Free energy of the Ising model with couplings of both signs in a field on the honeycomb lattice with third neighbours

The infinite honeycomb lattice with third neighbours has sites A and B in each cell (x,y). With a bare letter meaning cell 0, the bonds of type 1 are the translates of A–B, A–B(−1,0) and A–B(0,−1); those of type 2 are the translates of A–B(−1,−1), A–B(−1,1) and A–B(1,−1). Each site has a spin + or −, and δᵢⱼ is 1 for equal spins and 0 otherwise, while uᵢ is 1 for + and 0 for −. The Boltzmann weight has a factor (5/3)^δᵢⱼ for each bond of type 1, (1/2)^δᵢⱼ for each bond of type 2 and (4/3)^uᵢ for each site. Up to a shift of the energy's zero, that is H = −ΣJσᵢσⱼ − hΣσᵢ with βJ₁ = 0.255, βJ₂ = −0.347 and βh = 0.144. Z sums these weights on a box of N sites with free boundaries. Bound p = lim (ln Z)/N, which is −βf per site.

Bounds are rounded outwards (lower ones down, upper ones up). Gaps and percentages come from the printed numbers, unless stated otherwise.

Label sublattices by y mod 2, and give the states +, − independent probabilities (1/6, 5/6) on A₀ and B₀; (8/9, 1/9) on A₁ and B₁. By Gibbs–Bogoliubov, p is at least any state's entropy plus its mean log weight, here 0.3997 + (143/162) ln(5/3) + (13/36) ln(1/2) + (19/36) ln(4/3), so p ≥ 0.7521.

Order the sites by y, then x, then letter, and write the weight as a product of one factor W per site, which depends on that site and on a few earlier ones, its shield. Summing over the last site turns its W into a number R(shield), and so on backwards, so each site multiplies Z by between min R and max R. Moving a positive factor from some sites in one W to their translates in another leaves p unchanged, and can make R more even. Each site is numbered 0, and its shield 1, 2, … is the first k of its list, but always includes those before the semicolon, with which it interacts.
A: B(−1,0), B(1,−1), B(0,−1), B(−1,−1); A(1,−1), B(−2,0), B(2,−1), A(−1,0), A(2,−1), A(−2,0), A(3,−1)
B: A, A(1,−1); B(−1,0), B(−2,0), B(2,−1), B(0,−1), B(1,−1), A(2,−1), A(3,−1), A(−1,0), B(3,−1)

With nothing moved, only the sites that interact with site 0 matter.
A: W = (5/3)^(δ₀₁ + δ₀₃) · (1/2)^(δ₀₂ + δ₀₄) · (4/3)^u₀, so R(++++) = 25/27 + 1 = 52/27, R(+++−) = R(+−++) = 127/54, R(++−+) = R(−+++) = 20/9, R(+−+−) = 100/27 + 1/4 = 427/108, R(+−−−) = R(−−+−) = 95/36, R(−+−+) = 28/9, R(−+−−) = R(−−−+) = 37/18, R(−−−−) = 73/36, and otherwise R = 35/18.
B: W = (5/3)^δ₀₁ · (1/2)^δ₀₂ · (4/3)^u₀, so R(++) = 10/9 + 1 = 19/9, R(+−) = 20/9 + 1/2 = 49/18, R(−+) = 2/3 + 5/3 = 7/3, R(−−) = 4/3 + 5/6 = 13/6.
Hence 52/27 × 19/9 ≤ e^(2p) ≤ 427/108 × 49/18, and 0.701 ≤ p ≤ 1.189.

At k = 2, move factors from 2 of A to 0 of B; 3 of A to 0 of B and 4 of A to 0 of B.
A: W = (5/3)^(δ₀₁ + δ₀₃) · (1/2)^(δ₀₂ + δ₀₄) · (4/3)^u₀ · (9/8)^(u₂ + u₄) · (13/14)^u₃, so R(++++) = 507/224, R(+++−) = R(+−++) = 1651/672, R(++−+) = 45/16, R(++−−) = R(+−−+) = 35/16, R(+−+−) = 793/216, R(+−−−) = 95/36, R(−+++) = 585/224, R(−++−) = R(−−++) = 65/32, R(−+−+) = 27/64 + 225/64 = 63/16, R(−+−−) = R(−−−+) = 37/16, R(−−+−) = 1235/504, R(−−−−) = 4/3 + 25/36 = 73/36.
B: W = (5/3)^δ₀₁ · (1/2)^δ₀₂ · (4/3)^u₀ · (8/9)^(2u₀) · (14/13)^u₀, so R(++) = 0.945 + 1 = 1.945, R(+−) = 1.891 + 0.500 = 2.391, R(−+) = 0.567 + 1.667 = 2.234, R(−−) = 1.135 + 0.833 = 1.968.
Hence, rounding outwards, 73/36 × 1.945 ≤ e^(2p) ≤ 63/16 × 2.391, and 0.686 ≤ p ≤ 1.122.

At k = 4, move factors from 2,3 of A to 0,3 of B; 2,4 of A to 0,4 of B; 3,4 of A to 0,3 of B; 1,3 of B to 0,1 of A; 2 of A to 0 of B and 4 of A to 0 of B.
A: W = (5/3)^(δ₀₁ + δ₀₃) · (1/2)^(δ₀₂ + δ₀₄) · (4/3)^u₀ · (7/6)^(δ₂₃ + δ₃₄) · (8/9)^δ₂₄ · (5/6)^δ₀₁ · (8/7)^(u₂ + u₄), so R(++++) = 2.800, R(+++−) = R(+−++) = 2.724, R(++−+) = 2.472, R(++−−) = R(+−−+) = 2.346, R(+−+−) = 2.966, R(+−−−) = 2.745, R(−+++) = 3.073, R(−++−) = R(−−++) = 2.407, R(−+−+) = 0.387 + 2.687 = 3.074, R(−+−−) = R(−−−+) = 2.432, R(−−+−) = 1.975 + 0.309 = 2.284, R(−−−−) = 2.313.
B: W = (5/3)^δ₀₁ · (1/2)^δ₀₂ · (4/3)^u₀ · (6/7)^(2δ₀₃) · (9/8)^δ₀₄ · (6/5)^δ₁₃ · (7/8)^(2u₀), so R(++++) = 2.044, R(+++−) = 2.100, R(++−+) = 1.692, R(++−−) = 1.677, R(+−++) = 1.688 + 0.600 = 2.288, R(+−+−) = 2.175, R(+−−+) = 2.281, R(+−−−) = 2.115, R(−+++) = 2.089, R(−++−) = 2.250, R(−+−+) = 2.158, R(−+−−) = 2.266, R(−−++) = 0.844 + 0.833 = 1.677, R(−−+−) = 1.688, R(−−−+) = 2.113, R(−−−−) = 2.052.
Hence, rounding outwards, 2.283 × 1.677 ≤ e^(2p) ≤ 3.075 × 2.288, and 0.671 ≤ p ≤ 0.976.

Next, arbitrary moved factors are optimized for each side separately, the lower one by a local search. The upper bound is then the Markov entropy decomposition, which replaces the entropy per site by that of a site given its shield. Gaps are relative to Δ = p − 0.7002, the gain over uniformly random states, which is 0.139 at the midpoint of the best bounds.
k | shield states | p ≥ | p ≤ | gap/Δ | time
2 | 20 | 0.711 | 1.085 | 269% | 0.08 s
3 | 24 | 0.729 | 0.965 | 170% | 0.1 s
4 | 32 | 0.742 | 0.926 | 132% | 0.09 s
5 | 64 | 0.775 | 0.901 | 91% | 0.1 s
7 | 256 | 0.813 | 0.866 | 38% | 0.2 s
9 | 1,024 | 0.824 | 0.854 | 22% | 0.5 s
11 | 4,096 | 0.833 | 0.846 | 9.4% | 17 s

The table's lower bounds first beat the product state's at k = 5. The Bethe approximation, 0.8424, is not excluded by the bounds. At k = 7, the upper bound is 1.189 with nothing moved, 1.085 with one-site factors, 0.872 with pairs, 0.869 with triples and 0.866 with four-site factors, as with all factors. Leaving one site that doesn't interact with site 0 out of a k = 7 shield raises the unrounded upper bound by these shares of Δ: for A, A(1,−1) 6.4%, B(−2,0) 4.9%, B(2,−1) 0.36%; for B, B(−1,0) 19%, B(−2,0) 21%, B(2,−1) 8.0%, B(0,−1) 16%, B(1,−1) 9.2%.

The local distribution that attains the k = 11 upper bound has, uncertified, ⟨δᵢⱼ⟩ = 0.603 on type 1, ⟨δᵢⱼ⟩ = 0.306 on type 2 and ⟨uᵢ⟩ = 0.536, against 0.588, 0.241 and 0.528 in the product state. With the weight (4/3)^(uᵢ) changed to w^(uᵢ), w = 1 gives p ≤ 0.697 and w = 16/9 gives p ≤ 1.005. As p is convex in ln w, with slope ⟨uᵢ⟩, chords to p ≥ 0.833 prove 0.47 ≤ ⟨uᵢ⟩ ≤ 0.60, averaged over sites.